# A lower bound that keeps the on-site repulsion, by freezing one spin at a time: the π electrons of the molecule C=CNC=S with its C2–N bond stretched to 2.10 Å

The molecule C₃H₅NS (SMILES C=CNC=S, with its heavy atoms numbered from the left), with its C2–N bond stretched from 1.38 to 2.10 Å. Bond lengths in Å: C1–C2 1.33; N–C4 1.34; C4–S 1.63. We keep 6 electrons in 5 atom-centred combinations of RHF/6-31G orbitals, and freeze the other 40. They are 1 = p(C1), 2 = p(C2), 3 = p(N), 4 = p(C4), 5 = p(S). Only the Coulomb integrals (pp|qq) are kept, and the mean field of the others is included in h.

H = Σ h_pq E_pq + ½ Σ (pq|rs) (E_pq E_rs − δ_qr E_ps), where E_pq = a†_p↑ a_q↑ + a†_p↓ a_q↓. It is defined by these rounded integrals, in units of 10 millihartree, with h_pq = h_qp and (pq|rs) = (qp|rs) = (rs|pq). Any others are zero.
h11 = −127, h22 = −149, h33 = −188, h44 = −160, h55 = −134, h12 = −15, h13 = 1, h23 = −4, h34 = −14, h35 = 1, h45 = −11
(11|11) = 61, (11|22) = 33, (11|33) = 17, (11|44) = 12, (11|55) = 9, (22|22) = 62, (22|33) = 24, (22|44) = 17, (22|55) = 11, (33|33) = 70, (33|44) = 34, (33|55) = 19, (44|44) = 63, (44|55) = 28, (55|55) = 47

Proved bounds are rounded outwards, gaps and percentages come from the printed bounds, and a number after “at most” is rounded up. Means, estimates and other approximate numbers below are rounded one at a time, so a list of them can miss its exact total in the last digit, and one that shows as zero may just be small.

The aim is to bound the lowest energy E of 6 electrons from below, by an argument whose matrices have only one row for each orbital. Write n1 = E_11, T12 = E_12 + E_21 and so on, and |A|² = A†A.

## A trial state

For an upper bound use a Gutzwiller state ψ. Start from the determinant with these molecular orbitals, given as unnormalized combinations of orbitals 1 to 5:
two electrons in each of (50, 42, 1, −1, 0), (−1, 1, 25, 9, −2) and (1, 0, −3, 18, 50)
Expand it in occupations of the original orbitals, and multiply each term by g_p for every doubly occupied p, with g = (0.5, 0.8, 0.55, 0.8, 0.55).
Summing exactly over its 100 determinants gives, for the occupations and the main hops,
⟨n1⟩ ≈ 0.97, ⟨n2⟩ ≈ 1.04, ⟨n3⟩ ≈ 1.57, ⟨n4⟩ ≈ 0.82, ⟨n5⟩ ≈ 1.59, ⟨T12⟩ ≈ 1.80, ⟨T34⟩ ≈ 1.34, ⟨T45⟩ ≈ 1.33
The one-electron part of H has the mean −981.376 and the repulsion 355.831, both rounded up, so E ≤ −625.54.

## Dropping the fluctuations

Measure the charges from round values near their means, δn = n − (1, 1, 1.6, 0.8, 1.6), and let W = ½ Σ (pp|qq) δn_p δn_q, summed over all p and q. Then
H − W = −513.22 − 12.3 n1 − 15.4 n2 − 12.4 n3 − 12.9 n4 − 9.5 n5 − 15 T12 + T13 − 4 T23 − 14 T34 + T35 − 11 T45
Call the matrix of this one-electron operator F. Its eigenvalues, rounded down and checked exactly, are −30.74, −28.02, −11.82, 1.07 and 6.98. The Coulomb matrix (pp|qq) is positive definite, so dropping W and filling the lowest levels gives Onsager's bound, E ≥ −513.22 − 2·30.74 − 2·28.02 − 2·11.82 = −654.38.

That is about 28.84 below the upper bound, and ⟨W⟩ in ψ accounts for 22.98 of it, because hopping keeps the charges fluctuating:
⟨δn1²⟩ ≈ 0.29, ⟨δn2²⟩ ≈ 0.29, ⟨δn3²⟩ ≈ 0.28, ⟨δn4²⟩ ≈ 0.39, ⟨δn5²⟩ ≈ 0.27

## How much on-site repulsion can be kept

The next argument can handle on-site terms ½ u_p δn_p², so take as much of them out of W as leaves the rest a sum of squares. Then Σ u_p c_p² can't exceed Σ (pp|qq) c_p c_q for any charges c that add up to zero. The tightest limits from moving one charge between two orbitals, along with the tightest for each orbital, are
u1 + u2 ≤ 57, u3 + u4 ≤ 65, u3 + u5 ≤ 79, u4 + u5 ≤ 54
W is smallest on a pattern of charges near c = (1, 0, −2, 5, −4), which gives the limit u1 + 4 u3 + 25 u4 + 16 u5 ≤ 1152.
Each unit of u_p gains about ½ ⟨δn_p²⟩, and the estimates here use unrounded values. Equal values can go up to about 25.0, for an estimated gain of 18.9. By this estimate, it is better to spend where the fluctuation is largest for its coefficient in these limits. Within the limits from every possible c, we maximize a weighted sum of the √(u_p + ū), where ū is the limit for equal values. We try weighting by the fluctuations, and then by how fast each u_p raises the next argument's bound, and keep the u with the higher bound. Tuning numerically gives
u = (30, 24, 37, 19, 29), with an estimated gain of 20.5.
With these values, the rest of W is smallest on a pattern of charges near c = (−3, 2, 1, −3, 3), which gives the limit 9 u1 + 4 u2 + u3 + 9 u4 + 9 u5 ≤ 843.
The δn add up to zero, so eliminate δn5 from W′ = W − ½ Σ u_p δn_p² and complete the square in each of the others in turn. The weights are about 16, 1.5, 1.5 and 0.30, all positive, so W′ ≥ 0, and dropping it leaves a Hubbard model.

## Freezing one spin at a time

Let z_p = n_p − 1 and s_pσ = 2 a†_pσ a_pσ − 1, which is ±1. Then ½ u_p z_p² = Δ_p (1 + s_p↑ s_p↓), with Δ = u/4. Following Langer and Mattis, give half of this interaction to each spin. The up electrons then move in a potential ±Δ_p that the down electrons set:
K↑ = Σ M_pq (a†_p↑ a_q↑ − ½ δ_pq), with M_pq = f_pq + δ_pq Δ_p s_p↓,
and likewise for K↓. Off the diagonal, f = F. On it, f_pp = F_pp − u_p z̄_p − μ − v_p, where z̄ = z − δn is roughly the mean of z, and μ is a chemical potential, which is tuned, and usually puts zero between the filled and empty eigenvalues of f, or near a half-filled one. The terms v_p z_p are held back to cancel ones that the squares will produce, so v is adjusted to match those, both before and after the squares are rounded. Take
Δ = (7.5, 6, 9.25, 4.75, 7.25)
z̄ = (0, 0, 0.6, −0.2, 0.6)
μ = −10
v = (0.3, −0.6, −5.7, 1.3, −4.4)
Then f has the diagonal (−2.6, −4.8, −18.9, −0.4, −12.5). The constant gains tr F + Σ Δ + ½ Σ u z̄² + μ Σ z, and becomes −513.22 − 62.5 + 34.75 + 12.26 − 10 = −538.71. So
H ≥ K↑ + K↓ − 538.71 + 0.3 z1 − 0.6 z2 − 5.7 z3 + 1.3 z4 − 4.4 z5

For two vectors χ and φ, let C = Σ χ_p a_p↑ and B = Σ (Mφ)_p a_p↑. The s_p↓ commute with every a_q↑, so B†B + BB† is just |Mφ|², and the terms with six fermion operators cancel between these two squares:
|wC + B|² + |wC† − B†|² = w² |χ|² + |Mφ|² + w ([C†, B] + [B†, C])
If the χ and φ run over dual bases, the commutators add up to 4K↑. Since s² = 1, |Mφ|² = φ·Qφ + 2 Σ Δ_p φ_p (fφ)_p s_p↓, where Q = f² + Δ². So, dividing by 4w and adding the two spins,
K↑ + K↓ ≥ −Σ (w |χ|² + φ·Qφ/w)/2 − Σ r_p z_p, with r_p = Δ_p Σ φ_p (fφ)_p/w,
where the unlabelled sums run over the basis, and each member has its own w > 0. Call the first sum the cost. The lower triangle of Q, rounded, is
1: 289
2: 107, 300
3: 39, 80, 657
4: −14, 56, 259, 340
5: 1, −4, 123, 128, 331

## Choosing the basis

The simplest choice makes χ = φ each orbital in turn, with w = √Q_pp. The cost is then about 17.0 + 17.3 + 25.6 + 18.4 + 18.2 = 96.5, which would give about −635.2 if the terms in z still cancelled. That wastes the off-diagonal part of Q. Replacing the basis vector φ⁽ᵏ⁾ by φ⁽ᵏ⁾ − x φ⁽ʲ⁾, and χ⁽ʲ⁾ by χ⁽ʲ⁾ + x χ⁽ᵏ⁾, keeps the bases dual. To second order it is best at x = Q_jk/(w_j (w_j + w_k)), where it gains Q_jk²/(2 w_j w_k (w_j + w_k)). These are the pairs with a Q_jk that is not rounded to zero, or the twelve largest if there are more, worked out from the unrounded Q.

| j, k | x | estimated gain |
| --- | --- | --- |
| 1, 2 | 0.18 | 0.57 |
| 1, 3 | 0.05 | 0.04 |
| 1, 4 | −0.02 | 0.01 |
| 1, 5 | 0.00 | 0.00 |
| 2, 3 | 0.11 | 0.17 |
| 2, 4 | 0.09 | 0.14 |
| 2, 5 | −0.01 | 0.00 |
| 3, 4 | 0.23 | 1.61 |
| 3, 5 | 0.11 | 0.37 |
| 4, 5 | 0.19 | 0.67 |

No basis can bring the cost below the trace of √Q, which is about 93.0. That is reached when Σ w χχᵀ = √Q, so take the χ from completing squares in √Q, which to first order gives the x above. We choose the basis before the last adjustment of v, and so with a Q slightly different from the one shown. The dual vectors φ form a triangular matrix. Round it to one decimal, move entries below its diagonal by 0.1 where that lowers the cost, and drop those that gain almost nothing. The χ are then the exact duals of the φ, and are shown rounded. Each w is near √(φ·Qφ/|χ|²), and each cost (w |χ|² + φ·Qφ/w)/2 is rounded up.

| φ | χ | φ·Qφ | w | cost |
| --- | --- | --- | --- | --- |
| (1, 0, 0, 0, 0) | (1, 0.2, 0.02, −0.076, −0.015) | 289 | 17 | 17.4 |
| (−0.2, 1, 0, 0, 0) | (0, 1, 0.1, 0.12, 0.02) | 268.8 | 16 | 16.6 |
| (0, −0.1, 1, 0, 0) | (0, 0, 1, 0.2, 0.04) | 644 | 25 | 25.9 |
| (0.1, −0.1, −0.2, 1, 0) | (0, 0, 0, 1, 0.2) | 253.7 | 16 | 16.25 |
| (0, 0, 0, −0.2, 1) | (0, 0, 0, 0, 1) | 293.2 | 17 | 17.13 |

They give r ≈ (0.26, −0.58, −5.72, 1.32, −4.39). Since |z_p| ≤ 1, what is left of Σ (v_p − r_p) z_p is at least −0.11. Hence
E ≥ −538.71 − 17.4 − 16.6 − 25.9 − 16.25 − 17.13 − 0.11 = −632.1
which closes 77% of the gap between Onsager's bound and the upper bound.

## Where the slack is

The lower bound is at most 6.56 below the upper bound. Evaluating each nonnegative part in ψ shows where that slack lies.

| part | slack |
| --- | --- |
| W′, the repulsion that was dropped | 2.51 |
| the squares of the first row | 0.07 |
| the squares of the second row | 0.25 |
| the squares of the third row | 1.82 |
| the squares of the fourth row | 0.33 |
| the squares of the fifth row | 1.44 |
| rounding, and the leftover terms in z | 0.14 |

## Result

So −632.10 ≤ E ≤ −625.54 is proved for this Hamiltonian. The window is 6.56 wide (about 66 millihartree). Diagonalizing in floating point gives E ≈ −625.60, which isn't part of the proof.

# The same method for the π electrons of vinyl acetate with its O3–C4–C5–H10 dihedral at 60°

Vinyl acetate (C₄H₆O₂, SMILES C=COC(C)=O, with its heavy atoms numbered from the left), with its O3–C4–C5–H10 dihedral at 60°. Bond lengths in Å: C1–C2 1.32; C4–O6 1.20. We keep 6 electrons in 5 atom-centred combinations of RHF/6-31G orbitals, and freeze the other 40. They are 1 = p(C1), 2 = p(C2), 3 = p(O3), 4 = p(C4), 5 = p(O6). Only the Coulomb integrals (pp|qq) are kept, and the mean field of the others is included in h.

H = Σ h_pq E_pq + ½ Σ (pq|rs) (E_pq E_rs − δ_qr E_ps), where E_pq = a†_p↑ a_q↑ + a†_p↓ a_q↓. It is defined by these rounded integrals, in units of 10 millihartree, with h_pq = h_qp and (pq|rs) = (qp|rs) = (rs|pq). Any others are zero.
h11 = −141, h22 = −179, h33 = −236, h44 = −180, h55 = −189, h12 = −15, h13 = 1, h23 = −12, h25 = −1, h34 = −13, h35 = 2, h45 = −18
(11|11) = 61, (11|22) = 33, (11|33) = 21, (11|44) = 14, (11|55) = 13, (22|22) = 63, (22|33) = 34, (22|44) = 21, (22|55) = 19, (33|33) = 81, (33|44) = 34, (33|55) = 22, (44|44) = 65, (44|55) = 37, (55|55) = 81

The aim is to bound the lowest energy E of 6 electrons from below, by an argument whose matrices have only one row for each orbital.

## A trial state

For an upper bound use a Gutzwiller state ψ. Start from the determinant with these molecular orbitals, given as unnormalized combinations of orbitals 1 to 5:
two electrons in each of (−1, 1, 10, 2, −1), (0, 0, 0, 9, 20) and (20, 13, 1, −1, 0)
Expand it in occupations of the original orbitals, and multiply each term by g_p for every doubly occupied p, with g = (0.45, 0.9, 0.7, 0.9, 0.5).
Summing exactly over its 81 determinants gives, for the occupations and the main hops,
⟨n1⟩ ≈ 1.07, ⟨n2⟩ ≈ 0.97, ⟨n3⟩ ≈ 1.83, ⟨n4⟩ ≈ 0.78, ⟨n5⟩ ≈ 1.35, ⟨T12⟩ ≈ 1.77, ⟨T23⟩ ≈ 0.44, ⟨T34⟩ ≈ 0.78, ⟨T45⟩ ≈ 1.68
The one-electron part of H has the mean −1225.55 and the repulsion 450.26, both rounded up, so E ≤ −775.29.

## Dropping the fluctuations

Measure the charges from round values near their means, δn = n − (1.1, 1, 1.8, 0.8, 1.3), and let W = ½ Σ (pp|qq) δn_p δn_q, summed over all p and q. Then
H − W = −639.28 − 5.5 n1 − 8.5 n2 − 17.8 n3 − 14.8 n4 − 21.7 n5 − 15 T12 + T13 − 12 T23 − T25 − 13 T34 + 2 T35 − 18 T45
Its eigenvalues, rounded down and checked exactly, are −40.19, −28.16, −16.19, 3.41 and 12.81. The Coulomb matrix (pp|qq) is positive definite, so dropping W and filling the lowest levels gives Onsager's bound, E ≥ −639.28 − 2·40.19 − 2·28.16 − 2·16.19 = −808.36.

That is about 33.07 below the upper bound, and ⟨W⟩ in ψ accounts for 25.15 of it, because hopping keeps the charges fluctuating:
⟨δn1²⟩ ≈ 0.29, ⟨δn2²⟩ ≈ 0.31, ⟨δn3²⟩ ≈ 0.15, ⟨δn4²⟩ ≈ 0.36, ⟨δn5²⟩ ≈ 0.32

## How much on-site repulsion can be kept

The next argument can handle on-site terms ½ u_p δn_p², so take as much of them out of W as leaves the rest a sum of squares. Then Σ u_p c_p² can't exceed Σ (pp|qq) c_p c_q for any charges c that add up to zero. The tightest limits from moving one charge between two orbitals, along with the tightest for each orbital, are
u1 + u2 ≤ 58, u2 + u3 ≤ 76, u3 + u4 ≤ 78, u4 + u5 ≤ 72
W is smallest on a pattern of charges near c = (−3, 4, −2, 2, −1), which gives the limit 9 u1 + 16 u2 + 4 u3 + 4 u4 + u5 ≤ 900.
Equal values can go up to about 26.3, for an estimated gain of 18.8. Tuning numerically gives
u = (39, 16, 36, 18, 48), with an estimated gain of 21.7.
With these values, the rest of W is smallest on a pattern of charges near c = (−1, 0, 1, −2, 2), which gives the limit u1 + u3 + 4 u4 + 4 u5 ≤ 344.
The δn add up to zero, so eliminate δn5 from W′ = W − ½ Σ u_p δn_p² and complete the square in each of the others in turn. The weights are about 15, 1.1, 7.5 and 0.53, all positive, so W′ ≥ 0, and dropping it leaves a Hubbard model.

## Freezing one spin at a time

Take
Δ = (9.75, 4, 9, 4.5, 12)
z̄ = (0.1, 0, 0.8, −0.2, 0.3)
μ = −9
v = (−0.3, 0.3, −6.9, 1, −6.3)
Then f has the diagonal (−0.1, 0.2, −30.7, −3.2, −20.8). The constant gains tr F + Σ Δ + ½ Σ u z̄² + μ Σ z, and becomes −639.28 − 68.3 + 39.25 + 14.235 − 9 = −663.095. So
H ≥ K↑ + K↓ − 663.095 − 0.3 z1 + 0.3 z2 − 6.9 z3 + z4 − 6.3 z5

The lower triangle of Q, rounded, is
1: 321
2: −14, 386
3: 149, 349, 1341
4: −13, 174, 405, 523
5: 17, −3, 143, 406, 906

## Choosing the basis

The simplest choice makes χ = φ each orbital in turn, with w = √Q_pp. The cost is then about 17.9 + 19.6 + 36.6 + 22.9 + 30.1 = 127.1, which would give about −790.2 if the terms in z still cancelled. That wastes the off-diagonal part of Q. These are the pairs with a Q_jk that is not rounded to zero, or the twelve largest if there are more, worked out from the unrounded Q.

| j, k | x | estimated gain |
| --- | --- | --- |
| 1, 2 | −0.02 | 0.01 |
| 1, 3 | 0.15 | 0.31 |
| 1, 4 | −0.02 | 0.01 |
| 1, 5 | 0.02 | 0.01 |
| 2, 3 | 0.32 | 1.50 |
| 2, 4 | 0.21 | 0.79 |
| 2, 5 | 0.00 | 0.00 |
| 3, 4 | 0.19 | 1.64 |
| 3, 5 | 0.06 | 0.14 |
| 4, 5 | 0.33 | 2.26 |

No basis can bring the cost below the trace of √Q, which is about 120.0. That is reached when Σ w χχᵀ = √Q, so take the χ from completing squares in √Q, which to first order gives the x above.

| φ | χ | φ·Qφ | w | cost |
| --- | --- | --- | --- | --- |
| (1, 0, 0, 0, 0) | (1, 0, 0.2, −0.06, −0.02) | 321 | 18 | 18.32 |
| (0, 1, 0, 0, 0) | (0, 1, 0.3, 0.16, −0.036) | 386 | 19 | 20.77 |
| (−0.2, −0.3, 1, 0, 0) | (0, 0, 1, 0.2, 0.08) | 1118.4 | 33 | 34.22 |
| (0.1, −0.1, −0.2, 1, 0) | (0, 0, 0, 1, 0.4) | 393.2 | 18 | 21.37 |
| (0, 0.1, 0, −0.4, 1) | (0, 0, 0, 0, 1) | 654 | 26 | 25.58 |

They give r ≈ (−0.31, 0.34, −6.89, 1.01, −6.32). Since |z_p| ≤ 1, what is left of Σ (v_p − r_p) z_p is at least −0.09. Hence
E ≥ −663.095 − 18.32 − 20.77 − 34.22 − 21.37 − 25.58 − 0.09 = −783.445
which closes 75% of the gap between Onsager's bound and the upper bound.

## Where the slack is

The lower bound is at most 8.16 below the upper bound.

| part | slack |
| --- | --- |
| W′, the repulsion that was dropped | 3.43 |
| the squares of the first row | 0.32 |
| the squares of the second row | 0.50 |
| the squares of the third row | 1.85 |
| the squares of the fourth row | 0.41 |
| the squares of the fifth row | 1.52 |
| rounding, and the leftover terms in z | 0.12 |
| rounding of the total and of the rows above | 0.01 |

## Result

So, rounding outwards, −783.45 ≤ E ≤ −775.29 is proved for this Hamiltonian. The window is 8.16 wide (about 82 millihartree). Diagonalizing in floating point gives E ≈ −775.41, which isn't part of the proof.